Anisotropic Rabi model with a Stark term and a Kerr term: which of two sectors lies lower

A doublet (σz = ±1, σ₊ = σ₋† = |↑⟩⟨↓|) couples to an untruncated oscillator a. In units of a's quantum,
H = a†a + 0.25σz + 0.5σz a†a + 0.2a†²a² + 1.5(aσ₊ + a†σ₋) + (a†σ₊ + aσ₋).
E₁ is the lowest energy among the states that H connects to |0,↓⟩ (no quanta), and E₂ the same for |0,↑⟩. Enclose E₂ − E₁.

Bounds, which may include a small safety margin, are rounded outwards (lower ones down, upper ones up), and pivots are rounded down. Gaps come from the printed numbers.

First sector. aσ₊ annihilates |0,↓⟩, and a†σ₊ and a†σ₋ alternately generate |0,↓⟩, |1,↑⟩, |2,↓⟩, |3,↑⟩, |4,↓⟩, …. In this chain d(n) = ⟨n|H|n⟩ and β(n) = ⟨n−1|H|n⟩², counting sites from 0.
|2j,↓⟩: d(2j) = 2j − 0.25 − 0.5(2j) + 0.2(2j)(2j−1) = 0.8j² + 0.6j − 0.25, β(2j) = 2.25(2j).
|2j+1,↑⟩: d(2j+1) = (2j+1) + 0.25 + 0.5(2j+1) + 0.2(2j+1)(2j) = 0.8j² + 3.4j + 1.75, β(2j+1) = 2j+1.
Thus d = −0.25, 1.75, 1.15, 5.95, 4.15, 11.75, 8.75, 19.15, … and β = 0, 1, 4.5, 3, 9, 5, 13.5, 7, ….

Second sector. aσ₋ annihilates |0,↑⟩, and a†σ₋ and a†σ₊ alternately generate |0,↑⟩, |1,↓⟩, |2,↑⟩, |3,↓⟩, |4,↑⟩, ….
|2j,↑⟩: d(2j) = 2j + 0.25 + 0.5(2j) + 0.2(2j)(2j−1) = 0.8j² + 2.6j + 0.25, β(2j) = 2j.
|2j+1,↓⟩: d(2j+1) = (2j+1) − 0.25 − 0.5(2j+1) + 0.2(2j+1)(2j) = 0.8j² + 1.4j + 0.25, β(2j+1) = 2.25(2j+1).
Thus d = 0.25, 0.25, 3.65, 2.45, 8.65, 6.25, 15.25, 11.65, … and β = 0, 2.25, 2, 6.75, 4, 11.25, 6, 15.75, ….

In the second sector, ψ = (41, −50, 21, −15, 4, −1) has Σψ² = 4864 and Σdψ² = 420.25 + 625 + 1609.65 + 551.25 + 138.4 + 6.25 = 3350.8, and the links subtract 2(2050√2.25 + 1050√2 + 315√6.75 + 60√4 + 4√11.25) ≥ 11023.4, so ⟨H⟩ ≤ (3350.8 − 11023.4)/4864 ≤ −1.577. For any weight q > 0, a link can lower the energy by at most qψ(n)² + (β/q)ψ(n−1)², by a completed square. So H ≥ diag R, with R(n) = d(n) − q(n) − β(n+1)/q(n+1) and q(0) = 0. In the first sector, q(2j) = 1.25(2j) and q(2j+1) = 2(2j+1) give
R(2j) = 0.8j² + 0.6j − 0.25 − 1.25(2j) − 0.5 = 0.8j² − 1.9j − 0.75,
R(2j+1) = 0.8j² + 3.4j + 1.75 − 2(2j+1) − 1.8 = 0.8j² − 0.6j − 2.05.
Beyond site 5, R(n) ≥ R(6) = 0.75 ≥ x = −1.386, so there the pivots of H − x, eliminated inwards by p(n) = d(n) − x − β(n+1)/p(n+1), are at least q(n). From q(6) = 7.5, rounding down:
p(5): 13.136 − 13.5/7.5 → 11.336
p(4): 5.536 − 5/11.336 → 5.094
p(3): 7.336 − 9/5.094 → 5.569
p(2): 2.536 − 3/5.569 → 1.997
p(1): 3.136 − 4.5/1.997 → 0.882
p(0): 1.136 − 1/0.882 → 0.002
All are positive, so E₁ ≥ −1.386 > −1.577 ≥ E₂.

Conversely, for E₁, ψ = (42, −47, 50, −15, 9, −2) has Σψ² = 6783 and Σdψ² = −441 + 3865.75 + 2875 + 1338.75 + 336.15 + 47 = 8021.65, and the links subtract 2(1974√1 + 2350√4.5 + 750√3 + 135√9 + 18√5) ≥ 17406.7, so ⟨H⟩ ≤ (8021.65 − 17406.7)/6783 ≤ −1.383. For E₂, q(2j) = 2j and q(2j+1) = 2j+1 give
R(2j) = 0.8j² + 2.6j + 0.25 − 2j − 2.25 = 0.8j² + 0.6j − 2,
R(2j+1) = 0.8j² + 1.4j + 0.25 − (2j+1) − 1 = 0.8j² − 0.6j − 1.75.
Beyond site 5, R(n) ≥ R(7) = 3.65 ≥ x = −1.581, and from q(6) = 6:
p(5): 7.831 − 6/6 → 6.831
p(4): 10.231 − 11.25/6.831 → 8.584
p(3): 4.031 − 4/8.584 → 3.565
p(2): 5.231 − 6.75/3.565 → 3.337
p(1): 1.831 − 2/3.337 → 1.231
p(0): 1.831 − 2.25/1.231 → 0.003
Hence 0.191 ≤ E₁ − E₂ ≤ −1.383 + 1.581 = 0.198.

With more digits, and the two gaps' sum relative to the splitting of about 0.194:
last site kept | E₁ | E₂ | both gaps/splitting | decided | time
1 | [−1.85, −0.66] | [−1.84, −1.24] | 9.2 | no | 6 ms
2 | [−1.85, −1.20] | [−1.62, −1.45] | 4.2 | no | 6 ms
4 | [−1.3859, −1.3801] | [−1.5813, −1.5759] | 0.058 | yes | 5 ms
5 | [−1.38511, −1.38436] | [−1.57950, −1.57895] | 0.0067 | yes | 8 ms
7 | [−1.3849092, −1.3849070] | [−1.5791451, −1.5791438] | 1.8e-5 | yes | 7 ms
So −0.1942381 ≤ E₂ − E₁ ≤ −0.1942346 from the last row, against 0.5 without the coupling. The last row's upper states have ⟨a†a⟩ ≈ 1.23 and ⟨σz⟩ ≈ −0.273, against ⟨a†a⟩ ≈ 0.855 and ⟨σz⟩ ≈ −0.122 (uncertified).

With the couplings scaled by λ:
λ | E₂ − E₁
0.25 | [0.141, 0.142]
0.5 | [−0.144, −0.143]
0.75 | [−0.245, −0.244]
1 | [−0.195, −0.194]
1.25 | [−0.115, −0.114]
1.5 | [−0.0524, −0.0523]
2 | [−0.00170, −0.00169]
Both levels are continuous in λ, so they cross between λ = 0.25 and 0.5.